Two electrons on a 4-sphere, between two solvable couplings

Two electrons on the surface of a 4-sphere in ℝ⁵ have H = −½(∇₁² + ∇₂²) + V, with V = 7/r along the chord r, for unit radius. For a radius of 7 bohr the energy is E/49 hartree. E is the lowest level of symmetry ¹S, whose states are functions of r alone.

Bounds are rounded outwards (lower ones down, upper ones up), and λ's fraction of the way between the solvable couplings is rounded down. Relative errors come from the printed numbers.

Write the state as f(r) times the free state with orbital momenta 0 and 0. On f, H = K + V, and means ⟨…⟩ have the weight r³(4 − r²) on [0, 2]. Here Krᵏ = ¼k(k + 6) rᵏ − k(k + 2) rᵏ⁻². With V = λ/r and ε = E, f = Σcₖrᵏ needs k(k + 2)cₖ = λcₖ₋₁ + [¼(k − 2)(k + 4) − ε]cₖ₋₂, with c₀ = 1.

To end at degree 2 the series needs ε = 4, and then c₁ = (1/3)λ, c₂ = −1/2 + (1/24)λ² and c₃ = −(1/12)λ + (1/360)λ³. The largest zero of c₃, λ² = 30, λ ≈ 5.47723, gives the nodeless ground state f ≈ 1 + 1.826r + 0.7500r².

To end at degree 3 the series needs ε = 27/4, and then c₁ = (1/3)λ, c₂ = −27/32 + (1/24)λ², c₃ = −(241/1440)λ + (1/360)λ³ and c₄ = 99/1024 − (203/17280)λ² + (1/8640)λ⁴. The largest zero of c₄, λ² = 203/4 + √(6961/4), λ ≈ 9.61594, gives likewise f ≈ 1 + 3.205r + 3.009r² + 0.8605r³.

ε(λ) is concave, being a minimum of linear functions, and λ = 7 lies at least 0.36793 of the way from 5.47723 to 9.61594, so ε ≥ 4 + 0.36793 × 11/4 ≥ 5.011. The two exact states, used as trial states, give the tangents 4 + 1.52277 × 0.68380 ≤ 5.042 and 27/4 − 2.61594 × 0.64860 ≤ 5.054, whose slopes are their means of 1/r.

At λ = 7 itself, take ε = 4.88, the best from a scan, and stop at degree 3, working with exact coefficients and rounding only for display:
f ≈ 1 + (7/3)r + 1.4317r² + 0.18122r³
(K + V − 4.88)f ≈ 0.008689r² + 0.3389r³.
Both are positive, so Barta gives ε ≥ 4.88.
With 5.73 and degree 2:
f ≈ 1 + (7/3)r + 1.3254r²
(K + V − 5.73)f ≈ −0.008750r − 2.293r².
Their signs differ everywhere, so the mean energy is lower and ε ≤ 5.73.

⟨Krᵏ⟩ = 0 and ⟨r⟩ = 48/35 give ⟨r²⟩ = 2, ⟨r³⟩ = 64/21, ⟨r⁴⟩ = 24/5, ⟨r⁵⟩ = 256/33 and ⟨r⁶⟩ = 64/5. So Barta's unrounded f has ⟨f²⟩ ≈ 63.825, mean 4.88 + 0.14930231 and variance 0.0014619. The series ends at degree 4 with one change of sign at λ ≈ 6.851, where the second level is therefore at least 10, and it rises with λ, so Temple subtracts 0.0014619/(10 − 5.02930231).

Against the estimate ε ≈ 5.02901558 from 14 powers:
method | ε | relative error
chord | ≥ 5.011 | 0.36%
series of degree 3 | ≥ 4.88 | 3.0%
Temple | ≥ 5.0290082 | 0.00015%
better tangent | ≤ 5.042 | 0.26%
series of degree 2 | ≤ 5.73 | 14%
mean of Barta's f | ≤ 5.02931 | 0.0059%
Hence 5.0290082 ≤ E ≤ 5.02931.